Bazley's bounds for two particles in a two-dimensional trap, with van der Waals repulsion

Two particles in ℝ² have H = ½(p₁² + p₂² + r₁² + r₂²) + V in oscillator units, with V = 2/r⁶ at distance r. E is the lowest level with relative angular momentum 0 (as for bosons) and an unexcited centre of mass.

Bounds are rounded outwards (lower ones down, upper ones up). Gaps come from the printed numbers.

Write the state as f(r) times the free exp(−r²/4). On f, H = 2 + K + V, and means ⟨…⟩ have the weight r exp(−r²/2). Here Krᵏ = k rᵏ − k² rᵏ⁻², so Kr² = −4 + 2r². ⟨Krᵏ⟩ = 0 gives ⟨r²⟩ = 2, ⟨r⁴⟩ = 8, ⟨r⁶⟩ = 48, ⟨r⁸⟩ = 384 and ⟨r¹⁰⟩ = 3840.

K has eigenfunctions f₀ = 1 and f₁ = 1 − (1/2)r², at 0 and 2, and ⟨f₁²⟩ = ⟨1 − r² + (1/4)r⁴⟩ = 1 − 2 + 2 = 1. If P projects on the first n, Schwarz's inequality gives Bazley's V ≥ P(PV⁻¹P)⁻¹P. K plus this smaller operator is an n × n matrix with all other levels untouched, so its levels are lower bounds. V⁻¹ = r⁶/2 needs
⟨f₀|r⁶|f₀⟩ = ⟨r⁶⟩ = 48
⟨f₀|r⁶|f₁⟩ = ⟨r⁶ − (1/2)r⁸⟩ = 48 − 192 = −144
⟨f₁|r⁶|f₁⟩ = ⟨r⁶ − r⁸ + (1/4)r¹⁰⟩ = 48 − 384 + 960 = 624.
Normalized, V⁻¹ ≈ [[24.00, −72.00], [−72.00, 312.0]], which is inverted before rounding.
n = 1 gives the level 2/48 ≈ 0.042 < 2, so E − 2 ≥ 0.041.
For n = 2, inverting and adding K gives [[0.1354, 0.0313], [0.0313, 2.0104]], with lowest eigenvalue 1.0729 − √(0.9375² + 0.0313²) ≈ 0.135 < 4, so E − 2 ≥ 0.134.

Against the weight's r, ⟨r⁻⁶⟩ diverges, so first-order theory gives no upper bound. Here are the bounds on E − 2, with gaps relative to V's shift of this level, about 1.12.
n | lower | below the final upper bound
1 | 0.041 | 97%
2 | 0.134 | 88%
4 | 0.459 | 59%
8 | 0.993 | 12%
16 | 1.095 | 2.5%
32 | 1.104 | 1.6%
The last step divides the gap by 2.5/1.6 ≈ 1.6. Inner projections and Rayleigh–Ritz on 24 powers of r, odd ones included and the trial ones starting at r³ (0.25 s), give 1.12203 ≤ E − 2 ≤ 1.12247. Altogether 3.12203 ≤ E ≤ 3.12247.